The order of the unnatural-parity 2p 4ℓ levels of charges −1, −1, +3 with masses 3, 1, ∞

Particles 1, 2 and 3 have charges −1, −1, +3 and masses 3, 1, ∞, and move in continuous space. With ħ = 1,
H = p₁²/6 + p₂²/2 − 3/r₁ − 3/r₂ + 1/r₁₂,
where r₁ and r₂ are measured from particle 3.
Without the repulsion, the third Pᵉ, the second D° and the lowest Fᵉ levels coincide, in the shell 2p 4ℓ. Only the levels of parity (−1)^(L+1) are meant (ᵉ is even and ° odd), whose sectors have no s orbitals. In all these sectors the continuum starts at E∞ = −3.375, the 2p energy of the pair (1, 3). Prove in which order the levels lie, by enclosing their binding energies B = E∞ − E.

Bounds and intervals are rounded outwards (lower ends down, upper ends up). So are the percentages, which come from the printed intervals.

First-order perturbation theory, which proves no order, starts from B = 0.2813 and raises the energies by these amounts:
level | direct repulsion | B
Pᵉ | 0.1802 | 0.1011
D° | 0.1855 | 0.0958
Fᵉ | 0.1868 | 0.0945
It suggests the energy order Pᵉ < D° < Fᵉ.

A proof needs an upper bound on one level to fall below a lower bound on another. Bazley's projection replaces 1/r₁₂ by the inverse of the matrix of r₁₂ on j hydrogenic states, which by Cauchy–Schwarz lowers every level. It bounds B for each level and for the next one of its sector:
level | j | B ≤ | next level's B ≤ | exponents of r₁, r₂ in its trial function
Pᵉ | 13 | 0.1323 | 0.0838 | (4.5, 0.65) (5.2, 5.2)
D° | 11 | 0.1271 | 0.0812 | (4.5, 0.65) (5.2, 5.2)
Fᵉ | 9 | 0.1256 | 0.0804 | (4.5, 0.65) (3.5, 3.5)

With ρ the bound on the next level, Temple's inequality E ≥ ⟨H⟩ − σ²/(ρ − ⟨H⟩) turns a function of small variance σ² into a lower bound, and Lehmann's method picks the best one. Rayleigh–Ritz gives the upper bound. The functions are those exponentials times angular factors and polynomials of degree up to Ω in r₁, r₂, r₁₂. Some exponents were tuned beforehand with dozens of terms, which the times leave out. Brackets give the best interval for B so far, Bazley's bound included. A level is refined, up to Ω = 11 or 380 terms, only while its interval overlaps another's, and otherwise keeps its last one.
Ω = 2 (up to 16 terms, 0.1 s): Pᵉ [0.1039, 0.1323], D° [0.1234, 0.1271], Fᵉ [0.12515, 0.12536]. Nothing new is decided.
Ω = 3 (up to 38 terms, 0.3 s): Pᵉ [0.1256, 0.1323], D° [0.1255, 0.1267], Fᵉ [0.125236, 0.125258]. In energy, this puts Pᵉ below Fᵉ; D° below Fᵉ.
Ω = 4 (up to 75 terms, 0.3 s): Pᵉ [0.1279, 0.1297], D° [0.12570, 0.12593]. In energy, this puts Pᵉ below D°.

So the energies obey Pᵉ < D° < Fᵉ. Between neighbours whose order is proved, B falls by 1.5 to 3.1% from Pᵉ to D° and 0.35 to 0.56% from D° to Fᵉ. First order has every proved pair right. Upper bounds on the energies alone would have put, for example, Fᵉ below D° at Ω = 2.